Smearing bounds for a quantum plasma of four species

Point charges Z fill space on a rigid background of charge density −3/(4πr_s³), with Coulomb forces, in Hartree units. We bound the ground-state energy per particle, ε, at r_s = 0.05, 0.2, 0.6 and 5.

Species | Fixed share | Z | Mass | Statistics
A | 0.2 | 1 | 1 | Fermi, two flavours
B | 0.2 | 2 | 3 | Bose
C | 0.1 | 4 | 4 | Fermi, two flavours
D | 0.5 | 5 | 8 | Fermi, one flavour

Bounds are rounded outwards (lower ones down, upper ones up) unless marked ≈, and each species' trial energy is rounded up. Gaps come from the printed numbers.

Following Lieb and Narnhofer, smear each charge over a radius R, with a share Q(y) of it within yR. By Newton's theorem that lowers the repulsion, and with the self-energies Z²α/R added the electrostatic energy is positive. Here α = (1 + ∫₀¹Q²/y² dy)/2. The background costs ZβR²/(2r_s³) more, with β = ∫₀¹y² dQ. The best R = r_s∛(Zα/β) bounds the potential energy by −cZ^(5/3)/r_s, where c = (3/2)∛(α²β).

(a) The density ∝ (1 + y)(1 − y²) has Q = (20/13)y³ + (15/13)y⁴ − (12/13)y⁵ − (10/13)y⁶, so Q²/y² = (400/169)y⁴ + (600/169)y⁵ − (255/169)y⁶ − (760/169)y⁷ − (12/13)y⁸ + (240/169)y⁹ + (100/169)y¹⁰. Then 2α = 1 + 80/169 + 100/169 − 255/1183 − 95/169 − 4/39 + 24/169 + 100/1859 = 53899/39039, and β = 12/13 + 10/13 − 60/91 − 15/26 = 83/182. So ∛(α/β) = 1.148 and c ≤ 0.9019.

(b) The density ∝ y³(1 + 3y²)(1 − y⁵) has Q = (572/755)y⁶ + (1287/755)y⁸ − (312/755)y¹¹ − (792/755)y¹³, so Q²/y² = (327184/570025)y¹⁰ + (1472328/570025)y¹² + (1656369/570025)y¹⁴ − (356928/570025)y¹⁵ − (1709136/570025)y¹⁷ − (2038608/570025)y¹⁹ + (97344/570025)y²⁰ + (494208/570025)y²² + (627264/570025)y²⁴. Then 2α = 1 + 29744/570025 + 113256/570025 + 552123/2850125 − 22308/570025 − 94952/570025 − 509652/2850125 + 32448/3990175 + 494208/13110575 + 627264/14250625 = 2638276784/2294350625, and β = 429/755 + 5148/3775 − 264/755 − 3432/3775 = 2541/3775. So ∛(α/β) = 0.9488 and c ≤ 0.9090.

(c) The density ∝ y(1 + 5y³)(1 − y²) has Q = (63/61)y⁴ − (42/61)y⁶ + (180/61)y⁷ − (140/61)y⁹, so Q²/y² = (3969/3721)y⁶ − (5292/3721)y⁸ + (22680/3721)y⁹ + (1764/3721)y¹⁰ − (32760/3721)y¹¹ + (32400/3721)y¹² + (11760/3721)y¹³ − (50400/3721)y¹⁴ + (19600/3721)y¹⁶. Then 2α = 1 + 567/3721 − 588/3721 + 2268/3721 + 1764/40931 − 2730/3721 + 32400/48373 + 840/3721 − 3360/3721 + 19600/63257 = 10996902/9045751, and β = 42/61 − 63/122 + 140/61 − 1260/671 = 791/1342. So ∛(α/β) = 1.010 and c ≤ 0.9025.

The uniform ball has α = β = 3/5 and c = 9/10, the best of these. Here ⟨Z^(5/3)⟩ = 0.2 + 0.2 × 3.1748 + 0.1 × 10.079 + 0.5 × 14.620 = 9.1529, which one radius for all would raise to ∛(⟨Z²⟩²⟨Z⟩) = ∛(15.1² × 3.5) = 9.2756. Ideal Fermi seas bound the kinetic energy by (0.2 × 0.16393 + 0.1 × 0.025817 + 0.5 × 0.059916)/r_s² ≈ 0.065326/r_s². From above, fermions take the best of a Fermi sea, a polarized one and a polarized determinant of Gaussians on a bcc lattice while bosons take a Bogoliubov state or a bcc crystal of Gaussians. The species are either mixed but independent, or apart in neutral domains, and the table has each one's energy per particle.

r_s | 0.05 | 0.2 | 0.6 | 5
ε ≥, uniform balls of one radius | −140.9 | −40.11 | −13.74 | −1.667
ε ≥, (a) | −139.0 | −39.65 | −13.58 | −1.649
ε ≥, (b) | −140.3 | −39.97 | −13.69 | −1.662
ε ≥, (c) | −139.1 | −39.67 | −13.59 | −1.650
ε ≥, uniform balls with R ∝ ∛Z | −138.7 | −39.56 | −13.55 | −1.645
A mixed | 62.1 (sea) | 3.22 (sea) | 0.17 (sea) | −0.037 (crystal)
B mixed | −9.4 (Bogoliubov) | −2.60 (Bogoliubov) | −1.40 (crystal) | −0.238 (crystal)
C mixed | −42.6 (crystal) | −16.24 (crystal) | −6.21 (crystal) | −0.831 (crystal)
D mixed | −144.5 (crystal) | −47.30 (crystal) | −17.35 (crystal) | −2.252 (crystal)
ε ≤, mixed | −65.9 | −25.15 | −9.54 | −1.264
A apart | 432.9 (sea) | 25.34 (sea) | 2.31 (sea) | −0.047 (sea)
B apart | −18.0 (Bogoliubov) | −5.15 (Bogoliubov) | −2.13 (crystal) | −0.458 (crystal)
C apart | −48.5 (sea) | −28.41 (crystal) | −11.82 (crystal) | −1.671 (crystal)
D apart | −156.4 (crystal) | −52.22 (crystal) | −19.27 (crystal) | −2.513 (crystal)
ε ≤, apart | −0.07 | −24.91 | −10.78 | −1.524
best gap/(0.9⟨Z^(5/3)⟩/r_s) | 44% | 35% | 20% | 7.3%

With each species in its own neutral domain, the kinetic bound becomes 0.26944/r_s², so ε ≥ −57.0 at r_s = 0.05. That exceeds the upper bound, so there they don't separate in that way.